Bounding H² instead of H: a multi-spin Ising model in a transverse field on a star with three arms

Each site has a spin ½ with Pauli matrices X, Y, Z, and a string is a product of these. Enclose the lowest eigenvalue E₀ of
  (a) H = 3Z₁Z₃Z₄ + 3Z₁Z₂Z₃ + 3Z₁Z₂Z₄ − X₁ − X₂ − X₃ − X₄
  (b) H = 3Z₁Z₃Z₄ + 3Z₁Z₂Z₃ + 2Z₁Z₂Z₄ − X₁ − X₂ − X₃ − X₄

Bounds are rounded outwards (lower ones down, upper ones up). Percentages come from the rounded numbers as printed.

(a) A sum Σ aP of mutually anticommuting strings squares to Σ a², so it is at least −√(Σ a²). Splitting the terms into such groups,
  −X₂ + 3Z₁Z₂Z₃ ≥ −√(1 + 9) = −√10
  −X₃ + 3Z₁Z₃Z₄ ≥ −√(1 + 9) = −√10
  −X₄ + 3Z₁Z₂Z₄ ≥ −√(1 + 9) = −√10
  −X₁ ≥ −1
and E₀ ≥ −1 − 3√10 ≥ −10.4869.

In H², only commuting pairs leave cross terms:
  2(3Z₁Z₃Z₄)(3Z₁Z₂Z₃) = 18Z₂Z₄
  2(3Z₁Z₃Z₄)(3Z₁Z₂Z₄) = 18Z₂Z₃
  2(3Z₁Z₃Z₄)(−X₂) = −6Z₁X₂Z₃Z₄
  2(3Z₁Z₂Z₃)(3Z₁Z₂Z₄) = 18Z₃Z₄
  2(3Z₁Z₂Z₃)(−X₄) = −6Z₁Z₂Z₃X₄
  2(3Z₁Z₂Z₄)(−X₃) = −6Z₁Z₂X₃Z₄
  2(−X₁)(−X₂) = 2X₁X₂
  2(−X₁)(−X₃) = 2X₁X₃
  2(−X₁)(−X₄) = 2X₁X₄
  2(−X₂)(−X₃) = 2X₂X₃
  2(−X₂)(−X₄) = 2X₂X₄
  2(−X₃)(−X₄) = 2X₃X₄
So H² = 31 + 18Z₂Z₄ + 18Z₂Z₃ − 6Z₁X₂Z₃Z₄ + 18Z₃Z₄ − 6Z₁Z₂Z₃X₄ − 6Z₁Z₂X₃Z₄ + 2X₁X₂ + 2X₁X₃ + 2X₁X₄ + 2X₂X₃ + 2X₂X₄ + 2X₃X₄.

Grouping again,
  2X₂X₃ + 18Z₂Z₄ − 6Z₁X₂Z₃Z₄ ≤ √(4 + 324 + 36) = 2√91
  18Z₂Z₃ + 2X₃X₄ − 6Z₁Z₂X₃Z₄ ≤ √(324 + 4 + 36) = 2√91
  2X₂X₄ − 6Z₁Z₂Z₃X₄ + 18Z₃Z₄ ≤ √(4 + 36 + 324) = 2√91
  2X₁X₂ + 2X₁X₃ + 2X₁X₄ ≤ 6 (term by term)
Thus H² ≤ 37 + 6√91 and E₀ ≥ −9.7076.

For an upper bound, take these blocks side by side (unnormalized, with Z = 1 on ↑):
  7|↓↑⟩ + |↓↓⟩ on sites 1 and 4, with ⟨X₁⟩ = 0, ⟨Z₁⟩ = −1, ⟨X₄⟩ = 7/25, ⟨Z₁Z₄⟩ = −24/25
  7|↑↑⟩ + |↑↓⟩ + |↓↑⟩ on sites 2 and 3, with ⟨X₂⟩ = ⟨X₃⟩ = 14/51, ⟨Z₂⟩ = ⟨Z₃⟩ = 49/51, ⟨Z₂Z₃⟩ = 47/51
A term's mean is the product of its parts' means in the blocks. This gives ⟨H⟩ = 3·(−24/25)·(49/51) + 3·(−1)·(47/51) + 3·(−24/25)·(49/51) − 14/51 − 14/51 − 7/25 ≤ −9.1278.

Hence −9.7076 ≤ E₀ ≤ −9.1278, a gap of 6.4% of the trial energy's depth below the spectrum's mean (at 0). Numerically (uncertified) E₀ ≈ −9.3607, so the lower bound has 60% of the slack.

(b) Grouping the terms,
  −X₂ + 3Z₁Z₂Z₃ ≥ −√(1 + 9) = −√10
  −X₃ + 3Z₁Z₃Z₄ ≥ −√(1 + 9) = −√10
  −X₄ + 2Z₁Z₂Z₄ ≥ −√(1 + 4) = −√5
  −X₁ ≥ −1
and E₀ ≥ −1 − √5 − 2√10 ≥ −9.5607.

The cross terms are
  2(3Z₁Z₃Z₄)(3Z₁Z₂Z₃) = 18Z₂Z₄
  2(3Z₁Z₃Z₄)(2Z₁Z₂Z₄) = 12Z₂Z₃
  2(3Z₁Z₃Z₄)(−X₂) = −6Z₁X₂Z₃Z₄
  2(3Z₁Z₂Z₃)(2Z₁Z₂Z₄) = 12Z₃Z₄
  2(3Z₁Z₂Z₃)(−X₄) = −6Z₁Z₂Z₃X₄
  2(2Z₁Z₂Z₄)(−X₃) = −4Z₁Z₂X₃Z₄
  2(−X₁)(−X₂) = 2X₁X₂
  2(−X₁)(−X₃) = 2X₁X₃
  2(−X₁)(−X₄) = 2X₁X₄
  2(−X₂)(−X₃) = 2X₂X₃
  2(−X₂)(−X₄) = 2X₂X₄
  2(−X₃)(−X₄) = 2X₃X₄
So H² = 26 + 18Z₂Z₄ + 12Z₂Z₃ − 6Z₁X₂Z₃Z₄ + 12Z₃Z₄ − 6Z₁Z₂Z₃X₄ − 4Z₁Z₂X₃Z₄ + 2X₁X₂ + 2X₁X₃ + 2X₁X₄ + 2X₂X₃ + 2X₂X₄ + 2X₃X₄.

Grouping again,
  2X₂X₃ + 18Z₂Z₄ − 6Z₁X₂Z₃Z₄ ≤ √(4 + 324 + 36) = 2√91
  12Z₂Z₃ + 2X₃X₄ − 4Z₁Z₂X₃Z₄ ≤ √(144 + 4 + 16) = 2√41
  2X₁X₄ − 6Z₁Z₂Z₃X₄ + 12Z₃Z₄ ≤ √(4 + 36 + 144) = 2√46
  2X₁X₂ + 2X₁X₃ + 2X₂X₄ ≤ 6 (term by term)
Thus H² ≤ 32 + 2√41 + 2√46 + 2√91 and E₀ ≥ −8.8006.

For an upper bound, start from the uniform mixture with Z₁Z₂Z₃ = Z₁Z₂Z₄ = Z₁Z₃Z₄ = −1. With c = cos θ and s = sin θ, U = exp(iθG/2) has U†PU = cP + i·sPG if P anticommutes with G. Apply U in turn for
  G = Z₁Y₂Z₄, c₁ = 40/41, s₁ = 9/41
  G = Z₁Z₃Y₄, c₂ = 40/41, s₂ = 9/41
  G = Z₁Y₃Z₄, c₃ = 40/41, s₃ = 9/41
Only products of the fixed strings have nonzero means in the starting state, so ⟨Z₁Z₃Z₄⟩ = −c₂c₃ = −1600/1681, ⟨Z₁Z₂Z₃⟩ = −c₁c₃ = −1600/1681, ⟨Z₁Z₂Z₄⟩ = −c₁c₂ = −1600/1681, ⟨X₁⟩ = 0, ⟨X₂⟩ = s₁ = 9/41, ⟨X₃⟩ = c₂s₃ = 360/1681, ⟨X₄⟩ = s₂c₃ = 360/1681. This gives ⟨H⟩ = 3·(−1600/1681) + 3·(−1600/1681) + 2·(−1600/1681) − 9/41 − 360/1681 − 360/1681 ≤ −8.2623.

Hence −8.8006 ≤ E₀ ≤ −8.2623, a gap of 6.5% of the trial energy's depth below the spectrum's mean (at 0). Numerically E₀ ≈ −8.4200, so the lower bound has 71% of the slack.